Quenched free energy of a disordered Ising chain in a field

Ising spins ± sit on an infinite chain. A step adds a spin, with weight x if it equals the last one, times u if it is + or v if it is −. Steps are independently of type A with (u, v) = (1, 3), B with (u, v) = (3, 1) or C with (u, v) = (1, 1), with probabilities 1/2, 1/4 and 1/4, and x = 4 throughout. Bound γ = lim ⟨ln Z⟩/N = −βf per step.

Bounds are rounded outwards (lower ones down, upper ones up), as are the least and greatest ratios below. Gaps come from the printed numbers.

The state is the last spin, + or −. From the old state (row) to the new (column), the transfer matrices are A = [4 3; 1 12], B = [12 1; 3 4] and C = [4 1; 1 4].

By Jensen, averaging Z itself bounds γ from above: (1/2)A + (1/4)B + (1/4)C = [12 4; 3 16]/2 has the characteristic polynomial λ² − 14λ + 45 and top eigenvalue 9, so γ ≤ 2.1973. Multiplying each type's matrix by some c > 0 only adds ⟨ln c⟩ to γ, but can improve this annealed bound (Morita). Annealing shifts the types' frequencies to 0.646, 0.219 and 0.135, and c = (3, 4, 7) counters that. It gives [100 29; 25 116]/4, with eigenvalue (108 + √789)/4 ≈ 34.0223, and subtracting (1/2) ln 3 + (1/4) ln 4 + (1/4) ln 7 leaves γ ≤ 2.1447. Such weights on runs of 2 and 3 steps give 2.1398 and 2.13877. From below, ln Z is convex in the entries' logarithms, so each entry may be replaced by its geometric mean: [5.2643 1.7321; 1.3161 6.9282] has eigenvalue 7.8201, and γ ≥ 2.0566.

End the product of matrices with the column e = (1, 3), which doesn't change γ. A step M after the k steps W multiplies Z by a weighted mean of the ratios of WMe's components to We's, whatever came earlier. So the mean logarithms of the least and greatest ratio bound γ.
k = 0: Ae = (13, 37): 37/3 to 13; Be = (15, 15): 5 to 15; Ce = (7, 13): 13/3 to 7. So (1/2) ln(37/3) + (1/4) ln 5 + (1/4) ln(13/3) ≤ γ ≤ (1/2) ln 13 + (1/4) ln 15 + (1/4) ln 7, or 2.025 ≤ γ ≤ 2.446.
k = 1: AAe = (163, 457): 457/37 to 163/13; ABe = (105, 195): 195/37 to 105/13; ACe = (67, 163): 163/37 to 67/13; BAe = (193, 187): 187/15 to 193/15; BBe = (195, 105): 7 to 13; BCe = (97, 73): 73/15 to 97/15; CAe = (89, 161): 161/13 to 89/7; CBe = (75, 75): 75/13 to 75/7; CCe = (41, 59): 59/13 to 41/7. So 2.076 ≤ γ ≤ 2.272.
k = 2: AAAe = (2023, 5647): 12.356 to 12.412; AABe = (1005, 2445): 5.350 to 6.166; AACe = (757, 2023): 4.426 to 757/163; ABAe = (1333, 2437): 12.497 to 12.696; ABBe = (1095, 1455): 97/13 to 73/7; ABCe = (607, 973): 973/195 to 607/105; ACAe = (839, 2021): 12.398 to 839/67; ACBe = (525, 975): 975/163 to 525/67; ACCe = (341, 749): 749/163 to 341/67; BAAe = (2413, 2317): 12.390 to 12.503; BABe = (1455, 1095): 5.855 to 7.539; BACe = (967, 853): 853/187 to 967/193; BBAe = (2503, 1327): 12.638 to 12.836; BBBe = (2445, 1005): 67/7 to 163/13; BBCe = (1237, 583): 583/105 to 6.344; BCAe = (1229, 911): 911/73 to 1229/97; BCBe = (975, 525): 525/73 to 975/97; BCCe = (551, 359): 359/73 to 551/97; CAAe = (1109, 1991): 12.366 to 1109/89; CABe = (615, 885): 885/161 to 615/89; CACe = (431, 719): 719/161 to 431/89; CBAe = (959, 941): 941/75 to 959/75; CBBe = (885, 615): 41/5 to 59/5; CBCe = (461, 389): 389/75 to 461/75; CCAe = (517, 733): 733/59 to 517/41; CCBe = (375, 375): 375/59 to 375/41; CCCe = (223, 277): 277/59 to 223/41. The unrounded ratios give 2.106 ≤ γ ≤ 2.201.

Gaps are relative to the plain annealed bound's excess over the last row's midpoint, 0.0588.
k | sequences | γ ≥ | γ ≤ | gap | time
2 | 27 | 2.106 | 2.201 | 162% | <0.01 s
3 | 81 | 2.122 | 2.169 | 80% | <0.01 s
4 | 243 | 2.130 | 2.154 | 41% | <0.01 s
5 | 729 | 2.134 | 2.146 | 20% | <0.01 s
6 | 2,187 | 2.1364 | 2.1421 | 9.7% | 0.01 s
7 | 6,561 | 2.1374 | 2.1403 | 4.9% | 0.03 s
8 | 19,683 | 2.1379 | 2.1394 | 2.6% | 0.07 s
10 | 177,147 | 2.13830 | 2.13865 | 0.60% | 0.9 s

The periodic chain ABCA = [1097 2184; 1208 3651] grows at 2.0996 per step, below γ. Long pure stretches, with eigenvalues 8 + √19, 8 + √19 and 5, give 2.2881, above γ.